Stark shift of dichloromethanol at 120 kV/cm

Treat dichloromethanol (SMILES OC(Cl)Cl), with the dihedral H–C–O–H near 180°, as a rigid rotor with principal axes a, b and c, ignoring nuclear spin and any torsion or inversion (whose tunnelling can average away a component of a real dipole). Its calculated dipole (B3LYP/def2-SVPD) is 0.83 D along the b axis and 0.27 D along the c axis. With no angular momentum about the field, a state is a function of the field's direction n = (x, y, z) in the frame (a, b, c). In GHz, with its rounded rotational constants, a coupling of 0.5034 per D·kV/cm and L = −i n×∇ on the unit sphere,

H = 6.76 L_x² + 3.19 L_y² + 2.28 L_z² − 50.1y − 16.3z.

Bound its lowest eigenvalue E, and how well 120 kV/cm orients the dipole. All claims are about this model, not about experiment.

Bounds, including derived ones and any figure marked "at least", are rounded outwards (lower ones down, upper ones up), and the field term's minimum is rounded down. Gaps and percentages come from the printed bounds.

The field term alone gives E ≥ −52.6850. To use the kinetic energy, take Barta's bound E ≥ min Hψ/ψ with ψ = exp(k·n). The linear part of this local energy is (9.04k_y − 50.1)y + (9.95k_z − 16.3)z, when k_x = 0, and the rest is −6.76(n×k)_x² − 3.19(n×k)_y² − 2.28(n×k)_z². Cancelling the linear part, with k ≈ (0, 5.54, 1.64), proves E ≥ −226, worse than before. The better choice k = (0, 1.71, 0.54) has

Hψ/ψ ≈ −34.642y − 10.927z − 7.597x² − 1.971y² + 12.484yz − 19.767z².

Add 21.75(x² + y² + z² − 1), which is zero, and complete the squares:

14.15x² + 19.78(y + 0.3156z − 0.8757)² + 0.01305(z + 0.2256)² − 36.919.

Done in exact fractions, this gives E ≥ −36.92.

From above, k = (0, 2.3, 0.7) has |⟨n⟩| = coth 2|k| − 1/(2|k|) = 0.792161, with |k| = 2.40416, and energy (0.792161/2.40416)(4.52·2.3² + 4.975·0.7² − 50.1·2.3 − 16.3·0.7). Hence E ≤ −33.04.

For a convergent ladder, keep the spherical harmonics up to J, and within the rest replace the field term by its minimum, about −52.6850. That lowers H and leaves only shell J + 1 coupled; higher shells lie above 2.28(J + 2)(J + 3) − 52.6850. At J = 0 the coupled levels solve E = −50.1²/[3(−43.64 − E)] − 16.3²/[3(−42.73 − E)], the rest of shell 1 lies at −47.21, and the bound is the least of all these.

J | lower | Ritz (upper) | gap/|E| | time
0 | −60 | 0 | 180% | 4 ms
1 | −49 | −26 | 69% | 4 ms
2 | −37.2 | −32.2 | 15% | 5 ms
3 | −33.61 | −33.29 | 0.96% | 5 ms
4 | −33.424 | −33.408 | 0.048% | 7 ms
5 | −33.41695 | −33.41647 | 0.0014% | 8 ms
6 | −33.416785 | −33.416773 | 3.6×10⁻⁵% | 8 ms
7 | −33.416782 | −33.416781 | 3.0×10⁻⁶% | 10 ms

So the exponentials miss E by 10% from below and 1.1% from above, and the ladder passes them at J = 3 and J = 3. Second-order perturbation theory, −(50.1²/9.04 + 16.3²/9.95)/3 = −101.5, is too low by at least 68. Harmonic libration about the field, with quanta 15.79 and 26.69, gives half their sum less 52.6850, or −31.45, too high by at least 1.9. Taken alone, the dipole along b gives [−31.454, −31.453] and the dipole along c gives [−6.2789, −6.2788]; their sum is too low by at least 4.3.

E is concave in the field, and its slope against the relative field is −√(50.1² + 16.3²)⟨cos⟩, for the angle between dipole and field. At 118.8 and 121.2 kV/cm it is at least −32.99711 and −33.83701, against at most −33.41678 midway. So (−32.99711 + 33.41678)/0.01 ≤ √(50.1² + 16.3²)⟨cos⟩ ≤ (−33.41678 + 33.83701)/0.01, and for dichloromethanol ⟨cos⟩ lies in [0.7965, 0.7977]. The last Ritz state has ⟨n⟩ = (0, 0.761, 0.236), uncertified, for a dipole along (0, 0.951, 0.309). The next eigenvalue of this H, 5.47 above E without a field, lies in [−17.85579, −17.85578] by the last row's matrices, which is 15.5609 to 15.5611 above it.

Gaps and ratios use the printed bounds unless stated. Intermediate decimals and uncertified values are each rounded from full precision, but the libration estimate uses the printed ones. The comparisons with E use the table's best bounds, which are tighter than the worked exponentials'.